Ground-state bootstrap of a Kerr oscillator with two-photon driving

A bosonic mode a has, with no cut-off on the number of quanta,
  H = a†²a² − 3a†a + 0.25(a†² + a²) + 0.25(a†²a + a†a²).
Bound its lowest eigenvalue E₀ on both sides.

Bounds, including derived ones, are rounded outwards (lower ones down, upper ones up). Widths and growth factors come from the printed numbers.

Means are taken in a ground state, averaged over complex conjugation, so they are real. The equation of motion is
  [a, H] = 2a†a² + 0.5a†a + 0.25a² + 0.5a† − 3a
For y(m, n) = ⟨a†ᵐaⁿ⟩, stationarity is the recursion
  2(m − n) y(m + 1, n + 1) + 0.25(m − 2n) y(m + 1, n) + 0.25(2m − n) y(m, n + 1) − 0.5n y(m + 1, n − 1) + (m − n)(m + n − 4) y(m, n) + 0.5m y(m − 1, n + 1) − 0.25n(n − 1) y(m, n − 1) + 0.25m(m − 1) y(m − 1, n) − 0.25n(n − 1) y(m, n − 2) + 0.25m(m − 1) y(m − 2, n) = 0
Some of its first cases, as ⟨[O, H]⟩ = 0, are
  O = a: 2⟨a†a²⟩ + 0.25⟨a²⟩ + 0.5⟨a†a⟩ − 2.5⟨a⟩ = 0
  O = a²: 4⟨a†a³⟩ + 0.5⟨a³⟩ + ⟨a†a²⟩ − 4⟨a²⟩ + ⟨a†a⟩ + 0.5⟨a⟩ + 0.5 = 0
  O = a†a²: 2⟨a†²a³⟩ + 0.75⟨a†²a²⟩ − 0.5⟨a³⟩ + 0.5⟨a†a⟩ + 0.5⟨a⟩ = 0
  O = a³: 6⟨a†a⁴⟩ + 0.75⟨a⁴⟩ + 1.5⟨a†a³⟩ − 3⟨a³⟩ + 1.5⟨a†a²⟩ + 1.5⟨a²⟩ + 1.5⟨a⟩ = 0
No operator lowers the ground energy, so ⟨O†[H, O]⟩ ≥ 0:
  O = a: −2⟨a†²a²⟩ − 0.75⟨a†a²⟩ − 0.5⟨a²⟩ + 3⟨a†a⟩ ≥ 0
  O = a†: 2⟨a†²a²⟩ + 0.75⟨a†a²⟩ + 0.5⟨a²⟩ + ⟨a†a⟩ + ⟨a⟩ − 3 ≥ 0
  O = a†a: −0.25⟨a†a²⟩ − ⟨a²⟩ ≥ 0
  O = a²: −4⟨a†³a³⟩ − 1.5⟨a†²a³⟩ − ⟨a†a³⟩ + 4⟨a†²a²⟩ − 0.5⟨a†a²⟩ − 0.5⟨a²⟩ ≥ 0
  O = a†²: 4⟨a†³a³⟩ + 1.5⟨a†²a³⟩ + ⟨a†a³⟩ + 20⟨a†²a²⟩ + 7.5⟨a†a²⟩ + 2.5⟨a²⟩ + 8⟨a†a⟩ + 6⟨a⟩ − 8 ≥ 0

For a short certificate, H equals −5.1 + v†Gv, where the positive pivots of G's Gaussian elimination show that it is a sum of squares:
  v = (a², a†a, a, a†, 1), G = [0.137, 0, 0.112, 0, 0.244; 0, 0.863, 0.026, 0.112, −1.99; 0.112, 0.026, 0.0986, 0.006, 0.143; 0, 0.112, 0.006, 0.0184, −0.255; 0.244, −1.99, 0.143, −0.255, 5.0816], pivots ≈ 0.14, 0.86, 0.0063, 0.0028, 0.055
So E₀ ≥ −5.1.

By themselves, squares O†O with O above degree 2 add nothing, since their leading terms can't cancel. They count in the rows that impose both ⟨O†O⟩ ≥ 0 and ⟨O†[H, O]⟩ ≥ 0. The table has the least and greatest ⟨H⟩ that the constraints allow, for all O up to a degree, from exactly checked semidefinite duals. The width between them is relative to 1.29, the best upper bound's gain over the best coherent state, whose energy is about −3.267.

constraints | free moments | lower | upper | width | seconds
squares only | 8 | −4.628 | none | — | 0.01
both, degree 2 | 7 | −4.593 | −1.80 | 2.2 | 0.03
both, degree 3 | 10 | −4.5671 | −4.22 | 0.27 | 0.05
both, degree 4 | 13 | −4.55933878 | −4.40 | 0.12 | 0.09
both, degree 5 | 16 | −4.55933877 | −4.55933876 | 7.8×10⁻⁹ | 0.2

A trial state with 70 oscillator states gives E₀ ≤ −4.55933876. With constraints left out at degree 4, each bound's distance from the opposite end of the best interval, [−4.55933877, −4.55933876], grows by the factor in brackets:

restriction | lower | upper
O above degree 2 only annihilates | −4.5662 (×3.4×10⁵) | −2.38 (×14)
O above degree 2 has at most one creation operator | −4.5660 (×3.3×10⁵) | −3.27 (×8.1)
⟨O†[H, O]⟩ ≥ 0 only to degree 3, stationarity kept | −4.55933925 (×25) | −4.28 (×1.8)
⟨O†O⟩ only to degree 3 | −4.5635 (×2.1×10⁵) | −4.31 (×1.6)

With ⟨H⟩ at most the trial state's energy, the constraints bound other means, beside uncertified values.

mean of | certified at degree 4 | an optimum with squares only
a†a | [2.25621, 2.25622] | 2.28
a†²a² | [3.08338, 3.08339] | 3.16
a† + a | [−1.43724, −1.43723] | −1.33
a†² + a² | [−0.65331, −0.65330] | −1.09

The best coherent state, rounded to a = −0.5 − 1.3i, gives E₀ ≤ −3.261. On the Fock states |0⟩, |2⟩, |3⟩, |4⟩, |5⟩,
  H = [0, 0.25√2, 0, 0, 0; 0.25√2, −4, 0.5√3, 0.5√3, 0; 0, 0.5√3, −3, 1.5, 0.5√5; 0, 0.5√3, 1.5, 0, √5; 0, 0, 0.5√5, √5, 5],
and the vector (−0.08, 1, −0.57, −0.04, 0.08) gives E₀ ≤ −4.5573. The ratio ⟨a†²a²⟩/⟨a†a⟩² is in [0.6057, 0.6058], so the number distribution is narrower than Poisson's.